A massless particle in a potential that changes its power: local-energy bounds for a nonlocal operator

In the continuum in three dimensions (ħ = c = 1), H = |p| + V(r), where |p| = √(−∇²) and V = 0.5r arctan(r). Bound the lowest level E for ℓ = 0, ℓ = 1 and ℓ = 3. Gaps are relative to the kinetic energy.

Bounds are rounded outwards (lower ones down, upper ones up). Gaps come from the printed numbers.

Dividing out r^ℓ turns each sector into the radial problem in D = 3 + 2ℓ dimensions. The kernel of |p| is negative off the diagonal, so Barta's inequality survives: E ≥ inf L, with L = V + (|p|ψ)/ψ, for any positive ψ. Take ψ = z^h Q(z), with z = a²/(a² + r²), h = (D + 1)/2 and a polynomial Q. Since z^h is the Poisson kernel, |p| acts on it by a derivative in a, and further derivatives give |p|z^(h+j) = z^h Tⱼ(z)/a, with T₀ = 2hz − 1 and Tⱼ₊₁ = Tⱼ + [Tⱼ/2 − (1 − z)(hTⱼ + zTⱼ′)]/(h + j). For each number of terms, a is chosen anew and linear programs choose Q, which is rounded to integers, and interval arithmetic proves each infimum. The tables show L at a few radii, the Ritz upper bound from the same functions, and the gap between the two bounds.

For ℓ = 0, D = 3, and the recursion starts with T₀ = −1 + 4z, T₁ = −1/4 − 2z + 6z², T₂ = −1/8 − z/2 − 3z² + 8z³ and T₃ = −5/64 − z/4 − 3z²/4 − 4z³ + 10z⁴.
- a = 2 and Q = 1 give L = V + (−1 + 4z)/2 ≥ 1.492, tightest at r ≈ 0.98. This ψ has ⟨|p|⟩ = 3/4 and ⟨V⟩ ≈ 0.91358.
- a = 1.5 and Q = 25 − 12z give L = V + (−44 + 248z − 144z²)/(3Q) ≥ 1.505, tightest at r ≈ 1.6.
- a = 2.5 and Q = 1 + 536z + 164z² give L = V + (−311 − 2300z + 5448z² + 2624z³)/(5Q) ≥ 1.558, tightest at r ≈ 0 and 1.5.
- a = 2 and Q = 1 + 740z − 692z² + 225z³ give L = V + (−7493 − 75920z + 406224z² − 411904z³ + 144000z⁴)/(128Q) ≥ 1.564, tightest at r ≈ 0.42 and 1.5.
- a = 2.5 and Q = 34 − 346z + 3759z² − 4217z³ + 1935z⁴ − 193z⁵ give L ≥ 1.57971, tightest at r ≈ 0, 1.2 and 2.4.
terms | L(0.25) | L(0.8) | L(1.5) | L(3) | L(8) | lower | upper | gap | lower bound's time
1 | 1.500 | 1.494 | 1.517 | 1.989 | 5.403 | 1.492 | 1.6636 | 18% | 7 ms
2 | 1.556 | 1.585 | 1.509 | 1.871 | 5.301 | 1.505 | 1.6075 | 11% | 0.2 s
3 | 1.561 | 1.570 | 1.558 | 1.746 | 3.903 | 1.558 | 1.5809 | 2.5% | 0.3 s
4 | 1.565 | 1.566 | 1.564 | 1.731 | 3.816 | 1.564 | 1.5807 | 1.8% | 0.3 s
6 | 1.58030 | 1.58041 | 1.58012 | 1.58238 | 2.2270 | 1.57971 | 1.580301 | 0.063% | 0.4 s
With up to eight terms Ritz reaches 1.580299, which leaves a gap of 0.063% of the kinetic energy, itself about 0.934.

For ℓ = 1, D = 5, and the recursion starts with T₀ = −1 + 6z, T₁ = −1/6 − 2z + 8z², T₂ = −1/16 − 3z/8 − 3z² + 10z³ and T₃ = −1/32 − 3z/20 − 3z²/5 − 4z³ + 12z⁴.
- a = 2 and Q = 1 give L = V + (−1 + 6z)/2 ≥ 2.1, tightest at r ≈ 2.0. This ψ has ⟨|p|⟩ = 5/4 and ⟨V⟩ ≈ 0.98381.
- a = 2.5 and Q = 1 + 2z give L = V + (−8 + 12z + 96z²)/(15Q) ≥ 2.152, tightest at r ≈ 1.8.
- a = 3 and Q = 1 + 4z + 399z² give L = V + (−1277 − 7278z − 55920z² + 191520z³)/(144Q) ≥ 2.183, tightest at r ≈ 0 and 2.3.
- a = 2 and Q = 1 + 2163z − 3276z² + 1479z³ give L = V + (−32475 − 530136z + 4199136z² − 6188160z³ + 2839680z⁴)/(320Q) ≥ 2.19, tightest at r ≈ 1.0 and 2.3.
- a = 3 and Q = 14 − 120z + 480z² + 1546z³ − 2474z⁴ + 1139z⁵ give L ≥ 2.20846, tightest at r ≈ 1.5 and 2.8.
terms | L(0.3) | L(1) | L(2) | L(4) | L(10) | lower | upper | gap | lower bound's time
1 | 2.48 | 2.29 | 2.11 | 2.75 | 6.97 | 2.1 | 2.234 | 10% | 8 ms
2 | 2.223 | 2.196 | 2.159 | 2.777 | 6.940 | 2.152 | 2.2132 | 4.8% | 0.2 s
3 | 2.193 | 2.225 | 2.191 | 2.368 | 3.667 | 2.183 | 2.2097 | 2.1% | 0.3 s
4 | 2.386 | 2.192 | 2.196 | 2.498 | 5.507 | 2.19 | 2.2097 | 1.5% | 0.4 s
6 | 2.21065 | 2.21098 | 2.20907 | 2.21512 | 5.124 | 2.20846 | 2.209397 | 0.073% | 0.4 s
With up to eight terms Ritz reaches 2.209396, which leaves a gap of 0.073% of the kinetic energy, itself about 1.28.

For ℓ = 3, D = 9, and the recursion starts with T₀ = −1 + 10z, T₁ = −1/10 − 2z + 12z², T₂ = −1/40 − z/4 − 3z² + 14z³ and T₃ = −1/112 − z/14 − 3z²/7 − 4z³ + 16z⁴.
- a = 2.5 and Q = 1 give L = V + (−2 + 20z)/5 ≥ 3.086, tightest at r ≈ 2.6. This ψ has ⟨|p|⟩ = 9/5 and ⟨V⟩ ≈ 1.3922.
- a = 3 and Q = 1 + 5z give L = V + (−1 + 40z²)/(2Q) ≥ 3.124, tightest at r ≈ 2.4.
- a = 3 and Q = 1 + 5278z − 1956z² give L = V + (−4799 − 100570z + 692040z² − 273840z³)/(30Q) ≥ 3.138, tightest at r ≈ 0 and 2.4.
- a = 2.5 and Q = 1 + 11324z − 19186z² + 9231z³ give L = V + (−82451 − 2072096z + 21222864z² − 34219136z³ + 16541952z⁴)/(280Q) ≥ 3.155, tightest at r ≈ 1.4 and 2.6.
- a = 3 and Q = 168 − 2434z + 12888z² − 21166z³ + 15169z⁴ − 4036z⁵ give L ≥ 3.17331, tightest at r ≈ 1.9 and 3.0.
terms | L(0.5) | L(1.5) | L(3) | L(6) | L(15) | lower | upper | gap | lower bound's time
1 | 3.562 | 3.278 | 3.113 | 4.409 | 10.990 | 3.086 | 3.1922 | 5.9% | 6 ms
2 | 3.259 | 3.197 | 3.159 | 4.367 | 10.887 | 3.124 | 3.1784 | 3.0% | 0.2 s
3 | 3.163 | 3.176 | 3.171 | 4.237 | 10.012 | 3.138 | 3.1755 | 2.1% | 0.3 s
4 | 3.448 | 3.156 | 3.167 | 4.141 | 9.776 | 3.155 | 3.1749 | 1.1% | 0.3 s
6 | 3.1852 | 3.17558 | 3.17333 | 3.18290 | 11.234 | 3.17331 | 3.17464 | 0.074% | 0.4 s
With up to eight terms Ritz reaches 3.17463, which leaves a gap of 0.074% of the kinetic energy, itself about 1.79.

The step from ℓ = 0 to ℓ = 1 is between 0.6281 and 0.6297.